Be³⁺ in a harmonic well, m = 1, odd in z: a two-sided bound from Temple's inequality, and the terms that raise the lower bound

An electron moves at distance r from a charge 4 fixed at the origin, and at distance ρ from the z axis. A harmonic trap centred on the origin has frequency 0.6 along z and 0 across. E is the lowest level with angular momentum 1 about the z axis that is odd in z. In atomic units
  H = −∇²/2 + V, with V = 9z²/50 − 4/r.
The task is to bound E from both sides, without a basis set. Proved bounds are rounded outwards at each step, starting from unrounded values. The window and the final percentages come from the printed energies, and a number after “at most” is rounded up.

The configurations are 0 ≤ ρ ≤ r, and V = −4/r + 9r²/50 − 9ρ²/50. The lowest state is unique and has no nodes beyond those that its symmetry forces, so it is χ times a function of r and ρ, where χ = (x + iy)z. As ∇²χ = 0, ∇²(χf) = χΔf, where Δf = ∇²f + 2∇χ·∇f/χ. Then
  |∇r|² = 1, |∇ρ|² = 1, ∇r·∇ρ = ρ/r, Δr = 6/r, Δρ = 3/ρ.

Let E₁ be the next level among states of this form, or the start of their continuum if there is none. On these states (H − E)(H − E₁) ≥ 0, as no level lies between. For a trial state with mean ⟨H⟩ < E₁ and variance σ² = ⟨H²⟩ − ⟨H⟩², that gives
  ⟨H⟩ − σ²/(E₁ − ⟨H⟩) ≤ E ≤ ⟨H⟩ (Temple's inequality).
E₁ may be replaced by a proved lower bound that is still above ⟨H⟩, but not by a variational estimate, which is too high. So first bound E₁ from below.

Share the kinetic energy between K = −κ∇²/2 − 4/r and L = −η²∇²/2 + 9z²/50, with κ + η² = 1.
Take K first. This is hydrogen-like, with levels −8/(κn²), and among all states with this symmetry there is one with n = 3 below those with n = 4. So its two lowest levels are at least K₀ = −8/(9κ) and K₁ = −1/(2κ).
Now take L. This is an oscillator with frequencies 0 across the axis and 0.6η along it. Motion across the axis is free, so the spectrum is continuous from its lowest point. So its two lowest levels are at least L₀ = 0.9η and L₁ = 0.9η.
By Weyl's inequality, E₁ is at least K₁ + L₀ and at least K₀ + L₁. Scan η from 0 to 0.95 in steps of 0.05. Some of the results, including the best, are:
  η | K₁ + L₀ | K₀ + L₁
  0 | −0.500 | −0.889
  0.3 | −0.280 | −0.707
  0.6 | −0.242 | −0.849
  0.9 | −1.822 | −3.869
  0.5 | −0.217 | −0.736
The best is η = 0.5, which proves E₁ ≥ −0.217.

Another way is to use 1/r ≤ 1/ρ, where ρ is the distance from the axis. The motions along and across the axis then separate. Across it, there is a two-dimensional hydrogen-like atom, with levels −8/n², and with this angular momentum the lowest two have n = 3/2 and 5/2, and are −32/9 and −32/25. Along it, there is an oscillator of frequency 0.6, whose two lowest levels of this symmetry are 0.9 and 2.1. Exciting one or the other gives at least −0.380 or −1.456, which proves E₁ ≥ −1.456.

The better of these is E₁ ≥ −0.217. Now take ψ = χP exp(−S). For any function g,
  H(χg exp(−S)) = χ(Wg + ∇S·∇g − Δg/2) exp(−S), with W = V + ΔS/2 − |∇S|²/2.
The variance is the mean square of Hψ/ψ − ⟨H⟩, the deviation of the local energy. Each round shows how much of it lies in a few regions, but chooses its term by scanning a fixed list of 18 terms for P and 3 for S, with S limited to three terms in all. A constant in a denominator is tried at two values, and the better is used. Terms are ranked by the lower bound that they give. The best term, one of the next four, the one with the lowest ⟨H⟩ and a few drawn at random are shortlisted and optimized more thoroughly, and the best of them is kept. A large variational calculation, which is no part of the proof, is done first to set the regions and the constants, to measure gains and to judge when to stop.
The tables below are only computed. Those of the shortlists use unrounded values, and leave out near-ties with the best. For each state that is kept, P is optimized again after S is rounded, and ⟨H⟩ and σ² are enclosed by quadrature with rigorous error bounds.

Start with S = 1.7r and P = 1. The local energy is
  W = 1.1/r − 1.445 + 0.18r² − 0.18ρ²,
so its mean and variance follow from those of its terms, which are shown rounded:
  term | mean | covariances with the terms so far
  1/r | 0.5667 | 0.06422
  r² | 4.844 | −0.6863, 14.25
  ρ² | 2.768 | −0.3922, 8.142, 6.705
Then ⟨H⟩ ≈ −0.4480 and σ² ≤ 0.113. Temple's correction is at most 0.113/0.230 ≤ 0.492, which proves −0.940 ≤ E ≤ −0.447.

Round 1. Of four regions, which may overlap, those with the most variance are:
  region | probability | share of σ² | mean deviation there
  r < 1.2 | 12% | 17% | 0.27
  r > 3 | 12% | 50% | 0.30
  ρ < 0.8 | 13% | 19% | 0.28
With S = αr, some shortlisted terms for P have these values of ∇S·∇g − Δg/2:
  g = ρ²: 2αρ²/r − 4
  g = ρ⁴/r³: −12ρ²/r³ + 15ρ⁴/r⁵ + αρ⁴/r⁴
  g = 1/(5 + r): 3/(r(5 + r)²) − α/(5 + r)² − 1/(5 + r)³
  g = r²ρ²: −4r² − 11ρ² + 4αrρ²
With all the parameters optimized again for each shortlisted term:
  term | its coefficient | ⟨H⟩ | σ² | lower bound
  r² − ρ² in S | 0.15 | −0.50019 | 0.00631 | −0.5225
  ρ² in P | 0.19 | −0.47485 | 0.0794 | −0.783
  ρ⁴/r³ in P | 0.16 | −0.47418 | 0.0819 | −0.793
  r² in S | 0.14 | −0.46455 | 0.0455 | −0.649
  1/(5 + r) in P | −4.5 | −0.46209 | 0.0630 | −0.719
  r²ρ² in P | −0.0013 | −0.44777 | 0.105 | −0.904
Keep r² − ρ² in S. Rounded, S = 1.38r + 0.15(r² − ρ²) and P = 1.
Then ⟨H⟩ ≈ −0.50011 and σ² ≤ 0.00641. Temple's correction is at most 0.00641/0.283 ≤ 0.0227, which proves −0.5229 ≤ E ≤ −0.5001.

Round 2. Of four regions, which may overlap, those with the most variance are:
  region | probability | share of σ² | mean deviation there
  r > 3 | 15% | 38% | 0.10
  ρ < 0.8 | 9% | 22% | −0.05
  ρ > 3 | 7% | 23% | 0.11
With S = αr + β(r² − ρ²), some shortlisted terms for P have these values of ∇S·∇g − Δg/2:
  g = ρ²: 2αρ²/r − 4
  g = r: −3/r + α + 2βr − 2βρ²/r
  g = ρ²/(1 + r): −4/(1 + r) + 2αρ²/(r(1 + r)) + 5ρ²/(r(1 + r)²) − αρ²/(1 + r)² − 2βrρ²/(1 + r)² + 2βρ⁴/(r(1 + r)²) − ρ²/(1 + r)³
  g = ρ⁴/r²: −12ρ²/r² + 11ρ⁴/r⁴ + 2αρ⁴/r³ − 4βρ⁴/r² + 4βρ⁶/r⁴
With all the parameters optimized again for each shortlisted term:
  term | its coefficient | ⟨H⟩ | σ² | lower bound
  ρ² in P | −0.027 | −0.50304 | 0.00303 | −0.5136
  ρ² in S | 0.050 | −0.50350 | 0.00196 | −0.5103
  r in P | −0.16 | −0.50316 | 0.00264 | −0.5124
  ρ²/(1 + r) in P | −0.17 | −0.50390 | 0.00113 | −0.5078
  ρ⁴/r² in P | −0.019 | −0.50239 | 0.00442 | −0.5179
Keep ρ²/(1 + r) in P. Rounded, S = 1.24r + 0.19(r² − ρ²) and P = 1 − 0.17ρ²/(1 + r).
Then ⟨H⟩ ≈ −0.503898 and σ² ≤ 0.00114. Temple's correction is at most 0.00114/0.286 ≤ 0.00399, which proves −0.50789 ≤ E ≤ −0.50389.

Round 3. Of four regions, which may overlap, those with the most variance are:
  region | probability | share of σ² | mean deviation there
  r > 3 | 12% | 59% | 0.024
  ρ < 0.8 | 10% | 15% | −0.014
  ρ > 3 | 5% | 36% | within ±0.0005
With S = αr + β(r² − ρ²), some shortlisted terms for P have these values of ∇S·∇g − Δg/2:
  g = r²ρ²: −4r² − 11ρ² + 4αrρ² + 4βr²ρ² − 4βρ⁴
  g = ρ²/(3 + r²): −4/(3 + r²) + 2αρ²/(r(3 + r²)) + 11ρ²/(3 + r²)² − 2αrρ²/(3 + r²)² − 4βr²ρ²/(3 + r²)² + 4βρ⁴/(3 + r²)² − 4r²ρ²/(3 + r²)³
  g = r² − ρ²: −3 + 2αr − 2αρ²/r + 4βr² − 4βρ²
  g = 1/(3 + r²): 7/(3 + r²)² − 2αr/(3 + r²)² − 4βr²/(3 + r²)² + 4βρ²/(3 + r²)² − 4r²/(3 + r²)³
  g = ρ²/r: −4/r + 4ρ²/r³ + αρ²/r² − 2βρ²/r + 2βρ⁴/r³
With all the parameters optimized again for each shortlisted term:
  term | its coefficient | ⟨H⟩ | σ² | lower bound
  ρ⁴/r² in P | 0.015 | −0.504280 | 5.17×10⁻⁴ | −0.50608
  r²ρ² in P | 0.000071 | −0.503956 | 0.00110 | −0.50778
  ρ²/(3 + r²) in P | −0.091 | −0.503953 | 0.00104 | −0.50759
  r² − ρ² in P | −0.032 | −0.504248 | 3.76×10⁻⁴ | −0.50556
  ρ² in S | 0.020 | −0.504019 | 8.68×10⁻⁴ | −0.50704
  1/(3 + r²) in P | −0.71 | −0.504141 | 6.85×10⁻⁴ | −0.50653
  ρ²/r in P | −0.028 | −0.503954 | 0.00106 | −0.50765
Keep r² − ρ² in P, although ρ⁴/r² in P gives a lower ⟨H⟩. Rounded, S = 1.26r + 0.142(r² − ρ²) and P = 1 − 0.15ρ²/(1 + r) − 0.0325(r² − ρ²).
Then ⟨H⟩ ≈ −0.504259 and σ² ≤ 3.81×10⁻⁴. Temple's correction is at most 3.81×10⁻⁴/0.287 ≤ 0.00133, which proves −0.50559 ≤ E ≤ −0.50425.

Round 4. Of four regions, which may overlap, those with the most variance are:
  region | probability | share of σ² | mean deviation there
  r > 3 | 11% | 56% | 0.015
  ρ < 0.8 | 10% | 17% | −0.008
  ρ > 3 | 5% | 35% | −0.002
With S = αr + β(r² − ρ²), some shortlisted terms for P have these values of ∇S·∇g − Δg/2:
  g = ρ⁴/r³: −12ρ²/r³ + 15ρ⁴/r⁵ + αρ⁴/r⁴ − 6βρ⁴/r³ + 6βρ⁶/r⁵
  g = ρ⁴/r: −12ρ²/r + 6ρ⁴/r³ + 3αρ⁴/r² − 2βρ⁴/r + 2βρ⁶/r³
With all the parameters optimized again for each shortlisted term:
  term | its coefficient | ⟨H⟩ | σ² | lower bound
  ρ⁴/r³ in P | no gain (meaning under about 1% of what is left to gain)
  r² in S | 0.011 | −0.504287 | 3.01×10⁻⁴ | −0.50533
  ρ⁴/r in P | 0.0013 | −0.504385 | 1.87×10⁻⁴ | −0.50504
  r²ρ² in P | 0.00016 | −0.504376 | 2.05×10⁻⁴ | −0.50509
Keep ρ⁴/r in P. Rounded, S = 1.234r + 0.154(r² − ρ²) and P = 1 − 0.185ρ²/(1 + r) − 0.029(r² − ρ²) + 0.0013ρ⁴/r.
Then ⟨H⟩ ≈ −0.5043811 and σ² ≤ 1.89×10⁻⁴. Temple's correction is at most 1.89×10⁻⁴/0.287 ≤ 6.59×10⁻⁴, which proves −0.505041 ≤ E ≤ −0.504381.

Round 5. Of four regions, which may overlap, those with the most variance are:
  region | probability | share of σ² | mean deviation there
  r < 1.2 | 9% | 36% | 0.007
  r > 3 | 11% | 39% | 0.012
  ρ < 0.8 | 10% | 41% | 0.002
With S = αr + β(r² − ρ²), some shortlisted terms for P have these values of ∇S·∇g − Δg/2:
  g = ρ²/(5 + r): −4/(5 + r) + 2αρ²/(r(5 + r)) + 5ρ²/(r(5 + r)²) − αρ²/(5 + r)² − 2βrρ²/(5 + r)² + 2βρ⁴/(r(5 + r)²) − ρ²/(5 + r)³
  g = ρ⁴: 4αρ⁴/r − 12ρ²
With all the parameters optimized again for each shortlisted term:
  term | its coefficient | ⟨H⟩ | σ² | lower bound
  ρ²/r in P | 0.0071 | −0.504385 | 1.84×10⁻⁴ | −0.50503
  ρ⁴/r³ in P | 0.0029 | −0.504388 | 1.82×10⁻⁴ | −0.50502
  ρ²/(5 + r) in P | no gain
  1/(3 + r²) in P | −0.48 | −0.504406 | 1.10×10⁻⁴ | −0.50479
  ρ⁴ in P | no gain
Keep 1/(3 + r²) in P. Rounded, S = 1.31r + 0.14(r² − ρ²) and P = 1 − 0.154ρ²/(1 + r) − 0.032(r² − ρ²) + 0.0009ρ⁴/r − 0.45/(3 + r²).
Then ⟨H⟩ ≈ −0.5044060 and σ² ≤ 1.13×10⁻⁴. Temple's correction is at most 1.13×10⁻⁴/0.287 ≤ 3.94×10⁻⁴, which proves −0.504800 ≤ E ≤ −0.504405.

Round 6. Of four regions, which may overlap, those with the most variance are:
  region | probability | share of σ² | mean deviation there
  r > 3 | 11% | 46% | 0.004
  ρ < 0.8 | 10% | 24% | 0.001
  ρ > 3 | 5% | 32% | within ±0.0005
With S = αr + β(r² − ρ²), some shortlisted terms for P have these values of ∇S·∇g − Δg/2:
  g = 1/(5 + r): 3/(r(5 + r)²) − α/(5 + r)² − 2βr/(5 + r)² + 2βρ²/(r(5 + r)²) − 1/(5 + r)³
  g = 1/(10 + r²): 7/(10 + r²)² − 2αr/(10 + r²)² − 4βr²/(10 + r²)² + 4βρ²/(10 + r²)² − 4r²/(10 + r²)³
With all the parameters optimized again for each shortlisted term:
  term | its coefficient | ⟨H⟩ | σ² | lower bound
  ρ⁴/r³ in P | 0.0030 | −0.5044074 | 1.04×10⁻⁴ | −0.504768
  r²ρ² in P | no gain
  ρ² in S | 0.051 | −0.5044286 | 1.66×10⁻⁵ | −0.504486
  1/(5 + r) in P | 2.2 | −0.5044051 | 9.69×10⁻⁵ | −0.504742
  ρ⁴ in P | no gain
  1/(10 + r²) in P | −0.75 | −0.5044089 | 1.03×10⁻⁴ | −0.504766
Keep ρ² in S. Rounded, S = 1.34r + 0.238(r² − ρ²) + 0.051ρ² and P = 1 + 0.00293ρ²/(1 + r) + 0.104(r² − ρ²) + 0.007951ρ⁴/r − 0.2319/(3 + r²).
Then ⟨H⟩ ≈ −0.50442828 and σ² ≤ 1.72×10⁻⁵. Temple's correction is at most 1.72×10⁻⁵/0.287 ≤ 6.00×10⁻⁵, which proves −0.5044883 ≤ E ≤ −0.5044282.

Round 7. Of four regions, which may overlap, those with the most variance are:
  region | probability | share of σ² | mean deviation there
  r < 1.2 | 9% | 24% | −0.0019
  r > 3 | 11% | 31% | 0.0032
  ρ < 0.8 | 10% | 26% | −0.0014
With S = αr + β(r² − ρ²) + γρ², some shortlisted terms for P have these values of ∇S·∇g − Δg/2:
  g = ρ⁴/r²: −12ρ²/r² + 11ρ⁴/r⁴ + 2αρ⁴/r³ − 4βρ⁴/r² + 4βρ⁶/r⁴ + 8γρ⁴/r² − 4γρ⁶/r⁴
  g = ρ²/r: −4/r + 4ρ²/r³ + αρ²/r² − 2βρ²/r + 2βρ⁴/r³ + 4γρ²/r − 2γρ⁴/r³
  g = 1/(10 + r²): 7/(10 + r²)² − 2αr/(10 + r²)² − 4βr²/(10 + r²)² + 4βρ²/(10 + r²)² − 4γρ²/(10 + r²)² − 4r²/(10 + r²)³
  g = r³: −12r + 3αr² + 6βr³ − 6βrρ² + 6γrρ²
With all the parameters optimized again for each shortlisted term:
  term | its coefficient | ⟨H⟩ | σ² | lower bound
  ρ⁴/r² in P | no gain
  ρ²/r in P | −0.014 | −0.50442874 | 1.07×10⁻⁵ | −0.5044659
  1/(10 + r²) in P | −1.7 | −0.50443008 | 6.18×10⁻⁶ | −0.5044516
  r³ in P | −0.0078 | −0.50443146 | 8.16×10⁻⁶ | −0.5044599
  ρ²/(10 + r²) in P | 0.22 | −0.50442978 | 6.92×10⁻⁶ | −0.5044539
Keep 1/(10 + r²) in P, although r³ in P gives a lower ⟨H⟩. Rounded, S = 1.32r + 0.235(r² − ρ²) + 0.0514ρ² and P = 1 − 0.028ρ²/(1 + r) + 0.072(r² − ρ²) + 0.00606ρ⁴/r − 0.049/(3 + r²) − 1.7/(10 + r²).
Then ⟨H⟩ ≈ −0.50443005 and σ² ≤ 6.34×10⁻⁶. Temple's correction is at most 6.34×10⁻⁶/0.287 ≤ 2.21×10⁻⁵, which proves −0.5044522 ≤ E ≤ −0.5044300.

Round 8. Of four regions, which may overlap, those with the most variance are:
  region | probability | share of σ² | mean deviation there
  r > 3 | 11% | 62% | 0.0007
  ρ < 0.8 | 10% | 15% | −0.0003
  ρ > 3 | 5% | 47% | 0.0003
With S = αr + β(r² − ρ²) + γρ², some shortlisted terms for P have these values of ∇S·∇g − Δg/2:
  g = ρ⁴: −12ρ² + 4αρ⁴/r + 8γρ⁴
  g = 1/(1 + r): 3/(r(1 + r)²) − α/(1 + r)² − 2βr/(1 + r)² + 2βρ²/(r(1 + r)²) − 2γρ²/(r(1 + r)²) − 1/(1 + r)³
  g = r: −3/r + α + 2βr − 2βρ²/r + 2γρ²/r
  g = ρ⁴/r³: −12ρ²/r³ + 15ρ⁴/r⁵ + αρ⁴/r⁴ − 6βρ⁴/r³ + 6βρ⁶/r⁵ + 8γρ⁴/r³ − 6γρ⁶/r⁵
With all the parameters optimized again for each shortlisted term:
  term | its coefficient | ⟨H⟩ | σ² | lower bound
  ρ⁴ in P | 0.00027 | −0.50443185 | 4.32×10⁻⁶ | −0.5044469
  1/(1 + r) in P | 0.18 | −0.50443104 | 4.45×10⁻⁶ | −0.5044465
  r in P | −0.039 | −0.50443170 | 4.72×10⁻⁶ | −0.5044481
  r³ in P | −0.0024 | −0.50443201 | 4.84×10⁻⁶ | −0.5044488
  ρ⁴/r³ in P | −0.0018 | −0.50442982 | 5.54×10⁻⁶ | −0.5044491
Keep 1/(1 + r) in P, although r³ in P gives a lower ⟨H⟩. Rounded, S = 1.17r + 0.246(r² − ρ²) + 0.0635ρ² and P = 1 − 0.09ρ²/(1 + r) + 0.0477(r² − ρ²) + 0.0055ρ⁴/r + 0.11/(3 + r²) − 1.94/(10 + r²) + 0.188/(1 + r).
Then ⟨H⟩ ≈ −0.50443088 and σ² ≤ 4.57×10⁻⁶. Temple's correction is at most 4.57×10⁻⁶/0.287 ≤ 1.60×10⁻⁵, which proves −0.5044469 ≤ E ≤ −0.5044308.
Only eight rounds were planned, so stop here.

The window is 1.6×10⁻⁵ wide, at most 1.2×10⁻⁵ of the binding energy below the continuum for this symmetry at 0.9. The large variational calculation gives E ≈ −0.5044334 and E₁ ≤ 0.177 (computed). So 84% of the window lies below E, and a better bound on E₁ could cut Temple's correction by at most 58%.